Boundary terms in a cluster bound for the Hubbard model on the dimerized chain at n = 1/3

Spin-½ electrons move on an infinite one-dimensional lattice with sites A and B in each cell. Each cell's bonds, with the far end's cell offset in brackets, are of two types:
  α (strong): A–B, with t = 1
  β (weak): B–A(1), with t = 0.7
Each site has two bonds.

  H = −Σ_bonds t T_ij + Σ_sites U d_i,

with T_ij = Σ_σ (c†_iσ c_jσ + h.c.), n_i = n_i↑ + n_i↓ and d_i = n_i↑ n_i↓. Here U = 2. There are n = 1/3 electrons per site, or 2/3 per cell, and e is the ground-state energy per site.

Take the cluster A0 B0 A1 B1 A2, with sites numbered 1 to 5 in that order. Sites are named by position, so B1 is site B of cell 1. Which equalities between the means of equivalent operators raise its lower bound on e most, starting from equal weights?

Bounds are rounded outwards (lower ones down, upper ones up). Gaps and percentages come from the printed numbers.

Averaging a ground state over the lattice's symmetries keeps its energy and gives equivalent terms equal means. All sites are equivalent. So if a cluster operator h has the same total coefficient, for each type of term, as one cell of H − μ Σ n_i, then 2e − (2/3)μ = ⟨h⟩, which is at least the lowest level λ of h over all sectors of particle number and Sᶻ. Each bound has its own best μ, and a cluster's means refer to a mixture of the lowest states of h with the right density. The cluster has the bonds α 12 34, β 23 45. Equal weights give
  h = −0.5(T_12 + T_34) − 0.35(T_23 + T_45) + 0.8(d_1 + d_2 + d_3 + d_4 + d_5) − μ[0.4(n_1 + n_2 + n_3 + n_4 + n_5)],
and e ≥ −0.5726 at μ ≈ −1.52. The largest sector has 100 states. Some of the means that should agree are (uncertified)
  d_1 0.003, d_2 0.019, d_3 0.031, d_4 0.015, d_5 0.001;
  T_12 0.634, T_34 0.865;
  T_23 0.857, T_45 0.431;
  n_1 0.238, n_2 0.428, n_3 0.478, n_4 0.407, n_5 0.116.

Upper bounds come from trial states. Uncorrelated sites, filled at random so as to minimize just the on-site terms, have energy 0. A Hartree–Fock state in a tripled cell (local spins up to 0.13, hardly any net spin, densities that differ by up to 0.05 on equivalent sites) gives e ≤ −0.4899. Matrix-product states of bond dimension 16, 40 and 100 give e ≤ −0.5074, −0.5083 and −0.5085. A gap is the distance from a lower bound to −0.5085, relative to the energy 0.5085 gained over the uncorrelated sites.

If operators F and G are equivalent in the lattice, a multiple of F − G may be added to h, and the best one forces ⟨F⟩ = ⟨G⟩. We write X_ij = Σ_σ (c†_iσ c_jσ + h.c.) n_i,−σ, Y_ij = Σ_σ (c†_iσ c_jσ + h.c.)(n_i,−σ − n_j,−σ)² and R_kij = c†_k↑ c†_k↓ (c_i↓ c_j↑ + c_j↓ c_i↑) + h.c. For the five types of operator whose means disagree most, among simple ones on up to three orbitals, imposing just the most violated relation gives
  T_23 − T_45, with mean 0.426: e ≥ −0.5613;
  n_3 − n_5, with mean 0.362: e ≥ −0.5482;
  T_24 − T_35, with mean 0.302: e ≥ −0.5633;
  Y_23 − Y_45, with mean 0.255: e ≥ −0.5623;
  T_34 − T_12, with mean 0.231: e ≥ −0.5699.
Each step below makes such trials and keeps the best, reoptimizing all coefficients. An arrow is a translation, and ~ another symmetry.
step | F | G | their sites | ⟨F⟩, ⟨G⟩ before | both after | lower bound | its rise as a share of the starting gap
1 | n_3 | n_5 | A1 → A2 | 0.478, 0.116 | 0.305 | −0.5482 | 38%
2 | T_24 | T_13 | B0 B1 ~ A0 A1 | 0.715, 0.503 | 0.573 | −0.5422 | 9.4%
3 | n_4 T_23 | n_1 T_23 | B1 B0 A1 ~ A0 B0 A1 | 0.153, 0.057 | 0.107 | −0.5389 | 5.1%
4 | Y_23 | Y_45 | B0 A1 → B1 A2 | 0.157, 0.038 | 0.116 | −0.5350 | 6.1%
5 | n_2 T_34 | n_5 T_34 | B0 A1 B1 ~ A2 A1 B1 | 0.127, 0.102 | 0.116 | −0.5345 | 0.8%
6 | X_31 | X_53 | A1 A0 → A2 A1 | 0.079, 0.061 | 0.072 | −0.5341 | 0.6%
7 | Y_24 | Y_13 | B0 B1 ~ A0 A1 | 0.153, 0.139 | 0.146 | −0.5340 | 0.2%
8 | R_324 | R_213 | A1 B0 B1 ~ B0 A0 A1 | 0.078, 0.068 | 0.073 | −0.5338 | 0.3%
9 | T_12 | T_34 | A0 B0 → A1 B1 | 0.669, 0.646 | 0.656 | −0.5338 | 0%
10 | T_24 | T_35 | B0 B1 ~ A1 A2 | 0.627, 0.624 | 0.626 | −0.5338 | 0%
11 | Y_34 | Y_12 | A1 B1 → A0 B0 | 0.115, 0.111 | 0.113 | −0.5337 | 0.2%

At step 4 the largest mismatch, 0.137 between T_12 and T_34, would have gained 0.0014, against 0.0039 for the one kept. Steps 2, 3, 4, 5, 6, 7, 8, 10 and 11 bring in operators that h did not contain. Rounded to three decimals, the final certificate, at μ = −1.426, adds to h
  0.22(n_3 − n_5) + 0.1(T_24 − T_13) + 0.1(n_4 T_23 − n_1 T_23) + 0.06(Y_23 − Y_45) + 0.055(n_2 T_34 − n_5 T_34) + 0.058(X_31 − X_53) + 0.049(Y_24 − Y_13) + 0.065(R_324 − R_213) + 0.003(T_12 − T_34) + 0.019(T_24 − T_35) + 0.023(Y_34 − Y_12).
With 0, 1, 2, … electrons the lowest levels are about 0.00, −0.117, −0.117, 0.003, 0.26, 1.14, 2.30, 3.81, 5.45, 7.49, 9.70. The proved minimum gives e ≥ [−0.1168 − 1.426 × 2/3]/2 ≥ −0.5338. A separate certificate, not shown, has less rounded coefficients, and its own minimum over all particle numbers gives −0.5337.

Optimizing the weights of H's terms imposes 10 relations and gives −0.5337. Whole families, with S_i the spin at i, P_ij = c†_i↑ c†_i↓ c_j↓ c_j↑ + h.c. and S_ij = ½ c†_i σ c_j + h.c. (σ being the Pauli matrices), add next to nothing to that. The trials were of n_i n_j, S_i·S_j, X_ij, Y_ij, n_k T_ij, S_k·S_ij, R_kij, T_ij, P_ij, n_i d_j, d_i d_j, d_k T_ij, n_k n_i n_j, n_k S_i·S_j and d_k S_i·S_j, alone and in combination.

The gap 0.0252 of the best bound splits among the terms of H by the difference of their uncertified means:
term | coefficient per site | mean in the bound | in the best trial state | part of the gap
d_i | 2 | 0.0098 | 0.0096 | −0.0004
T_ij on α bonds | −0.5 | 0.6555 | 0.6354 | 0.0101
T_ij on β bonds | −0.35 | 0.6441 | 0.5997 | 0.0155

Result: −0.5337 ≤ e ≤ −0.5085, a gap of 5.0%. The lower bound comes from the separate certificate for step 11. The best mean-field energy found, −0.4899, is too high by 0.0186 to 0.0438.